Free energy of a spin-1/2 Heisenberg cluster on a bipyramid over a 7-gon

Quantum spins a, b, c, d, e, f, g, h, i of size 1/2 have H = ΣJ S·S′ = a·b + a·c + a·d + a·e + a·f + a·g + a·h + b·i + c·i + d·i + e·i + f·i + g·i + h·i + 2 (b·c + b·h + c·d + d·e + e·f + f·g + g·h). With ħ and Boltzmann's constant 1, bound F = −T ln Z at T = 2.

Bounds are rounded outwards (lower ones down, upper ones up), and the gaps between them come from the printed numbers.

There are 2⁹ = 512 states. With X = S(S + 1) = 3/4, the means mₙ of Hⁿ over them are m₁ = 0, m₂ = ΣJ²XX′/3 = (14×(3/4)² + 7×4×(3/4)²)/3 = 63/8 and, with 14 triangles, m₃ = (2/3)ΣΠ(JX) − ΣJ³XX′/6 = (2/3)(14×27/32) − (315/8)/6 = 21/16. Exact integer traces give the next ones as 5397/32, 7455/64, 688107/128, 1981371/256.

Adding angular momenta, a·(b + c + d + e + f + g + h) ≥ −9/4, 2 c·(b + d) ≥ −2, 2 h·(b + g) ≥ −2, i·(b + c + d + e + f + g + h) ≥ −9/4, 2 e·(d + f) ≥ −2 and 2 f·g ≥ −3/2, so H ≥ −12. Parallel spins give the ceiling 7.

Z/512 is the mean over the spectrum of φ(x) = exp(−(1/2)x), whose derivatives alternate in sign. A Gauss, Radau or Lobatto rule replaces the spectrum by a few weighted nodes with the same first K moments. It fixes none, one or both of those two ends as nodes, and the others are the roots of an orthogonal polynomial. By Hermite's remainder it overestimates Z if it has a node at −12, and otherwise underestimates it.
K = 2: Radau gives (7/135) φ(−12) + (128/135) φ(21/32) ≈ 20.92 + 0.68, so F ≥ −18.623.
   Radau gives (56/65) φ(−9/8) + (9/65) φ(7) ≈ 1.5120 + 0.0042, so F ≤ −13.309.
K = 3: Lobatto gives (137/7220) φ(−12) + 0.8812 φ(−31/58) + 0.09981 φ(7) ≈ 7.655 + 1.151 + 0.003, so F ≥ −16.829.
   Gauss, from the roots of 24x² − 4x − 189, gives 0.5148 φ((1 − √1135)/12) + 0.4852 φ((1 + √1135)/12) ≈ 2.010 + 0.114, so F ≤ −13.983.
K = 4: Radau, from the roots of 2210x² − 2963x − 15701, gives 0.0050363 φ(−12) + 0.6078 φ(−2.078) + 0.38714 φ(3.419) ≈ 2.032 + 1.718 + 0.070, so F ≥ −15.158.
   Radau, from the roots of 274x² + 603x − 1428, gives 0.332313 φ(−3.63463) + 0.6227 φ(1.434) + (417/9268) φ(7) ≈ 2.0455 + 0.3040 + 0.0014, so F ≤ −14.186.
K = 5: Lobatto, from the roots of 41056x² + 52110x − 234411, gives 0.001647 φ(−12) + 0.4063 φ(−3.107) + 0.5544 φ(1.838) + 0.03762 φ(7) ≈ 0.6644 + 1.9210 + 0.2212 + 0.0011, so F ≥ −14.542.
   Gauss, from the roots of 3892x³ − 2854x² − 82878x + 17367, gives 0.20958 φ(−4.3715) + 0.63013 φ(0.20848) + 0.1603 φ(4.896) ≈ 1.8647 + 0.5678 + 0.0139, so F ≤ −14.265.
K = 6: Radau, from the roots of x³ − 2.1394x² − 19.409x + 14.452, gives 0.00060568 φ(−12) + 0.2748 φ(−3.860) + 0.60343 φ(0.7077) + 0.12114 φ(5.291) ≈ 0.244 + 1.893 + 0.424 + 0.009, so F ≥ −14.365.
   Radau, from the roots of x³ + 3.2066x² − 12.624x − 16.071, gives 0.1199 φ(−5.071) + 0.51971 φ(−1.0773) + 0.3339 φ(2.942) + 0.02652 φ(7) ≈ 1.513 + 0.891 + 0.077 + 0.001, so F ≤ −14.294.

Twenty traces took 0.1 s. Gaps are relative to −T ln 512 − F, which is 1.82 at the last row's midpoint, and K = 11 is skipped.
K | F ≥ | F ≤ | gap
6 | −14.365 | −14.294 | 3.9%
7 | −14.312 | −14.299 | 0.71%
8 | −14.3038 | −14.3012 | 0.14%
9 | −14.30184 | −14.30150 | 0.019%
10 | −14.301619 | −14.301559 | 0.0033%
12 | −14.30156681 | −14.30156583 | 5.4×10⁻⁵%
For the lower bound at K = 6, the bond-by-bond floor −21 gives −14.753, and the floor −6.72 from a certified diagonalization gives −14.312.

The susceptibility has χT = tr M²e^(−H/T)/Z, with M = ΣSᶻ. The same rules bound that trace, on the spectrum weighted by M², and it is divided by the opposite bound on Z. The mean of M² over all states is ΣX/3 = 9/4, that of M²H is (2/9)ΣJXX′ = 7/2, and higher powers of H give 749/32, 5789/64, 81627/128, 865991/256. With K = 12:
T | F ≥ | F ≤ | χT ≥ | χT ≤
8 | −50.394 | −50.393 | 1.855 | 1.856
4 | −25.913 | −25.912 | 1.537 | 1.538
2 | −14.302 | −14.301 | 1.083 | 1.084
1 | −9.384 | −9.382 | 0.622 | 0.625
1/2 | −8.20 | −7.63 | 0.11 | 2.23